The mixture A₆B₅ in a three-dimensional trap, with Gaussian forces

Six bosons A of mass 1 and five bosons B of mass 3 move in ℝ³, each with p²/2m + ½mx² (ħ = ω = 1). A pair at distance r has V = 0 for AA, V = 0.8 exp(−r²/4) for AB and V = −0.4 exp(−r²/4) for BB. E is the ground-state energy.

Bounds, including those on the pairs' levels, are rounded outwards (lower ones down, upper ones up). The gap and percentages come from the printed numbers.

The total mass is 6 + 15 = 21. Post's identity makes H − 3/2 a sum of pair terms ½wp² + ½kr² + V, with k = mm′/21 and w = (m + m′)²/(21mm′). Bazley's projection certifies their levels.
pair | number | k | w | √(wk) | first order | level ≥
AA | 15 | 1/21 | 4/21 | 0.09524 | 0.1429 + 0 | 0.1428
AB | 30 | 1/7 | 16/63 | 0.19048 | 0.2857 + 0.5196 | 0.7136
BB | 10 | 3/7 | 4/21 | 0.2857 | 0.4286 − 0.3174 | 0.1062
So E ≥ 1.5 + 15 × 0.1428 + 30 × 0.7136 + 10 × 0.1062 = 26.1120.

The internal kinetic energy of A₆ and B₅ can be reshared, since any normalized mix of pᵢ − P/N, pⱼ − P′/N′ and two species' relative momentum is conjugate to r, with P and P′ their total momenta. A share s from N bosons of total mass M gives like pairs w = 4s/M, and n unlike pairs √w = Σ√(s(N − 1)²/Mn) + √((M + M′)²/21MM′n). A gives 0.646 (was 2/7) to AA and 0.354 (was 5/7) to AB; B gives 0.062 (was 2/7) to AB and 0.938 (was 5/7) to BB (0.25 s to optimize).
pair | w, rounded down | √(wk) | first order | level ≥
AA | 0.646 × 2/3 ≥ 0.43066 | 0.1432 | 0.2148 + 0 | 0.2148
AB | [√(0.354 × 5/36) + √(0.062 × 8/225) + √(7/900)]² ≥ 0.12736 | 0.13489 | 0.2023 + 0.5822 | 0.6721
BB | 0.938 × 4/15 ≥ 0.25013 | 0.3274 | 0.4911 − 0.3077 | 0.1782
Now E ≥ 1.5 + 15 × 0.2148 + 30 × 0.6721 + 10 × 0.1782 = 26.6670.

From above take exp(−½Σar²), with a = 0.061 for AA, 0.048 for AB and 0.53 for BB. A pair has ⟨r²⟩ = (3/2)R and ⟨exp(−r²/4)⟩ = (1 + R/4)^(−3/2), where R is its resistance in a network of conductances a. Modes within A have stiffness 6 × 0.061 + 5 × 0.048 = 0.606 and within B have stiffness 6 × 0.048 + 5 × 0.53 = 2.938. Energies are rounded up.
pair | R | (3/4)a(1/m + 1/m′) | (3/4)kR | ⟨V⟩ | all such pairs
AA | 2/0.606 ≈ 3.3003 | 0.09150 | 0.11787 | 0 | 3.14055
AB | (5/6)/0.606 + (4/5)/2.938 + 1/1.440 ≈ 2.34188 | 0.04800 | 0.25092 | 0.40074 | 20.98980
BB | 2/2.938 ≈ 0.68074 | 0.26500 | 0.21881 | −0.31599 | 1.67820
With the centre of mass, E ≤ 27.3086.

So 26.6670 ≤ E ≤ 27.3086. The gap 0.6416 is 4.2% of the trial state's Σ|⟨V⟩| = 15.2, and resharing closed 46% of Post's. Gaussians of the unrounded widths overshoot the reshared levels by totals of 0.0141 for AA, 0.6104 for AB and 0.0020 for BB, leaving 0.0151 for the trial state's extra kinetic energy and rounding. Repulsion wins, as E is above the free 16.5.

Changing only AB gives:
V for AB | A's share to AB | Post | reshared | upper
−0.8 exp(−r²/4) | 0.87 | −3.855 | −3.529 | −3.504
0.4 exp(−r²/4) | 0.51 | 20.460 | 20.703 | 20.762
1.6 exp(−r²/4) | 0.46 | 33.132 | 33.528 | 37.384